Charge transfer with seven strictly correlated electrons on 8 sites of a kagome lattice

A finite lattice model has seven electrons, at most two per site. Along two unit vectors at 60°, the sites are A (1,0), B (2,0), C (1,1), D (3,1), E (0,2), F (1,2), G (2,2), H (1,3):

  A B
   C   D
  E F G
     H

The gate-screened pair energy 200(1/r − 1/√(r² + 16)) is rounded to w = 151, 70, 55, 34, 27 at squared distances r² = 1, 3, 4, 7, 9. A pair on one site has w = 300. For 0 ≤ x ≤ 1 the mean occupations are ρ = A 2 − x, B 0.9, C 1.1, D 0.1 + x, E 2 − x, F 0.6, G 0.2, H 0.1 + x. A plan is a mixture of configurations (lists of occupied sites) with these means, and V(x) is the least mean repulsion of any plan.

The pair energies are
    A   B   C   D   E   F   G   H
A 300 151 151  34  70  55  34  27
B     300 151  70  55  70  55  34
C         300  55 151 151  70  55
D             300  34  70 151  55
E                 300 151  55  70
F                     300 151 151
G                         300 151
H                             300

Lower bounds. For a potential u on the sites, let c be the least of repulsion minus summed u over the 1016 configurations. Averaging over a plan gives V(x) ≥ c + Σ u_i ρ_i(x), a line of slope u_D + u_H − u_A − u_E. Each u below is optimal at the stated x, and a configuration that attains c is in brackets.
1. At x = 0, u = (515, 372, 698, 0, 515, 372, 42, 22) has c = 2308 − 3130 = −822 (AABCDEE) and Σuρ = 3396.4 − 1008x, so V ≥ 2574.4 − 1008x.
2. At x = 1, u = (181, 81, 347, 2, 164, 132, 0, 25) has c = 1779 − 900 = 879 (AACDEGH) and Σuρ = 1226.5 − 318x, so V ≥ 2105.5 − 318x.
3. Lines 1 and 2 cross at x ≈ 0.68, where u = (436, 330, 619, 0, 436, 404, 102, 67) has c = 2180 − 2661 = −481 (AABCDEF) and Σuρ = 2991.4 − 805x, so V ≥ 2510.4 − 805x.
4. Lines 1 and 3 cross at x ≈ 0.32, where u = (494, 366, 677, 0, 494, 411, 87, 67) has c = 2180 − 2936 = −756 (AABCDEF) and Σuρ = 3320.8 − 921x, so V ≥ 2564.8 − 921x.
5. Lines 2 and 3 cross at x ≈ 0.83, where u = (340, 234, 470, 0, 287, 255, 117, 8) has c = 1896 − 1679 = 217 (AABCDEH) and Σuρ = 2158.8 − 619x, so V ≥ 2375.8 − 619x.
6. Lines 1 and 4 cross at x ≈ 0.11, where u = (500, 372, 683, 0, 500, 417, 87, 67) has c = 2180 − 2972 = −792 (AABCDEF) and Σuρ = 3360.4 − 933x, so V ≥ 2568.4 − 933x.
7. Lines 3 and 4 cross at x ≈ 0.47, where u = (472, 344, 648, 0, 472, 404, 102, 67) has c = 2180 − 2812 = −632 (AABCDEF) and Σuρ = 3179.9 − 877x, so V ≥ 2547.9 − 877x.
8. Lines 3 and 5 cross at x ≈ 0.72, where u = (362, 256, 492, 0, 309, 277, 117, 8) has c = 1896 − 1789 = 107 (AABCDEH) and Σuρ = 2304 − 663x, so V ≥ 2411 − 663x.
9. Lines 2 and 5 cross at x ≈ 0.90, where u = (334, 234, 464, 0, 281, 249, 117, 8) has c = 1896 − 1655 = 241 (AABCDEH) and Σuρ = 2124.6 − 607x, so V ≥ 2365.6 − 607x.
10. Lines 1 and 6 cross at x = 0.08, where u = (500, 372, 683, 0, 500, 372, 42, 22) has c = 2308 − 3055 = −747 (AABCDEE) and Σuρ = 3319.9 − 978x, so V ≥ 2572.9 − 978x.
11. Lines 4 and 7 cross at x ≈ 0.38, where u = (487, 359, 663, 0, 487, 404, 87, 67) has c = 2180 − 2887 = −707 (AABCDEF) and Σuρ = 3266.9 − 907x, so V ≥ 2559.9 − 907x.
12. Lines 3 and 7 cross at x ≈ 0.52, where u = (451, 330, 634, 0, 451, 404, 102, 67) has c = 2180 − 2721 = −541 (AABCDEF) and Σuρ = 3067.9 − 835x, so V ≥ 2526.9 − 835x.

Upper bounds. At both ends, and wherever the highest line changes, a plan attains it:
x = 0: 0.6 AABCEEF + 0.2 AABCEEG + 0.1 AABCEEH + 0.1 AACCDEE costs 0.6·2680 + 0.2·2350 + 0.1·2330 + 0.1·2634 = 2574.4.
Lines 1 and 10, x = 1.5/30 = 0.05: 0.5 AABCEEF + 0.2 AABCEEG + 0.15 AABCEEH + 0.05 AACCDEF + 0.05 AACDEEF + 0.05 ABCCDEE costs 0.5·2680 + 0.2·2350 + 0.15·2330 + 0.05·2491 + 0.05·2308 + 0.05·2491 = 2524.
Lines 10 and 6, x = 4.5/45 = 0.1: 0.4 AABCEEF + 0.2 AABCEEG + 0.2 AABCEEH + 0.1 AACCDEF + 0.1 ABCDEEF costs 0.4·2680 + 0.2·2350 + 0.2·2330 + 0.1·2491 + 0.1·2180 = 2475.1.
Lines 6 and 4, x = 3.6/12 = 0.3: 0.3 ABCDEEF + 0.2 AABCEEG + 0.2 AABCEEH + 0.2 AABCEFH + 0.1 AACCDEF costs 0.3·2180 + 0.2·2350 + 0.2·2330 + 0.2·2247 + 0.1·2491 = 2288.5.
Lines 4 and 11, x = 4.9/14 = 0.35: 0.35 ABCDEEF + 0.25 AABCEFH + 0.2 AABCEEG + 0.1 AABCEEH + 0.1 AACCDEH costs 0.35·2180 + 0.25·2247 + 0.2·2350 + 0.1·2330 + 0.1·2147 = 2242.45.
Lines 11 and 7, x = 12/30 = 0.4: 0.3 AABCEFH + 0.3 ABCDEEF + 0.2 AABCEEG + 0.1 AACCDEH + 0.1 ABCDEEH costs 0.3·2247 + 0.3·2180 + 0.2·2350 + 0.1·2147 + 0.1·1843 = 2197.1.
Lines 7 and 12, x = 21/42 = 0.5: 0.3 ABCDEEH + 0.2 AABCEFG + 0.2 AABCEFH + 0.2 ABCDEEF + 0.1 AACCDEH costs 0.3·1843 + 0.2·2282 + 0.2·2247 + 0.2·2180 + 0.1·2147 = 2109.4.
Lines 12 and 3, x = 16.5/30 = 0.55: 0.3 ABCDEEH + 0.2 AABCEFG + 0.15 AABCEFH + 0.15 ABCDEEF + 0.1 AACDEFH + 0.1 ABCCDEH costs 0.3·1843 + 0.2·2282 + 0.15·2247 + 0.15·2180 + 0.1·1917 + 0.1·2026 = 2067.65.
Lines 3 and 8, x = 99.4/142 = 0.7: 0.3 ABCDEEH + 0.3 ABCDEFH + 0.2 AABCEFG + 0.1 AACDEFH + 0.1 ABCCDEH costs 0.3·1843 + 0.3·1811 + 0.2·2282 + 0.1·1917 + 0.1·2026 = 1946.9.
Lines 8 and 5, x = 35.2/44 = 0.8: 0.5 ABCDEFH + 0.1 AABCEGH + 0.1 AACDEFH + 0.1 ABCCDEH + 0.1 ABCDEEG + 0.1 ABCDEEH costs 0.5·1811 + 0.1·2013 + 0.1·1917 + 0.1·2026 + 0.1·1952 + 0.1·1843 = 1880.6.
Lines 5 and 9, x = 10.2/12 = 0.85: 0.6 ABCDEFH + 0.1 AACDEGH + 0.1 ABCCDEH + 0.1 ABCDEEH + 0.05 AABCEGH + 0.05 ABCDEEG costs 0.6·1811 + 0.1·1779 + 0.1·2026 + 0.1·1843 + 0.05·2013 + 0.05·1952 = 1849.65.
Lines 9 and 2, x = 260.1/289 = 0.9: 0.6 ABCDEFH + 0.1 AACDEGH + 0.1 ABCCDEH + 0.1 ABCDEEH + 0.1 ABCDEGH costs 0.6·1811 + 0.1·1779 + 0.1·2026 + 0.1·1843 + 0.1·1679 = 1819.3.
x = 1: 0.6 ABCDEFH + 0.2 ABCDEGH + 0.1 ABCDEHH + 0.1 ACCDDEH costs 0.6·1811 + 0.2·1679 + 0.1·1704 + 0.1·1947 = 1787.5.
Mixing neighbouring plans attains it in between, so V is exact throughout. Its greatest sag below its end-to-end chord is 76.67, and relative to that the largest gap was 96% with 2 lines, 26% with 3 or 4, 4.9% with 5 or 6, 4.4% with 7, 1.2% with 8 or 9 and 1.1% with 10 or 11.

At a kink two potentials are optimal, so their difference stops a combination of counts n from fluctuating:
x | slope | in every optimal plan
0.05 | −1008 → −978 | n(ACE) = 5
0.1 | −978 → −933 | n(FGH) = 1
0.3 | −933 → −921 | n(DGH) = 1
0.35 | −921 → −907 | n(DGH) − n(C) = 0
0.4 | −907 → −877 | 2n(G) + n(DFH) = 2
0.5 | −877 → −835 | 3n(AE) + 2n(BC) = 13
0.55 | −835 → −805 | n(ACE) = 4
0.7 | −805 → −663 | 142n(G) + 127n(D) + 68n(H) + 53n(AB) = 301, and also n(DG) = 1
0.8 | −663 → −619 | n(DGH) = 2
0.85 | −619 → −607 | n(BDGH) = 3
0.9 | −607 → −318 | 134n(H) + 119n(D) − 36n(AB) = 181, and also n(D) = 1
For any bias b between −607 and −318, V(x) − bx is least at x = 0.9.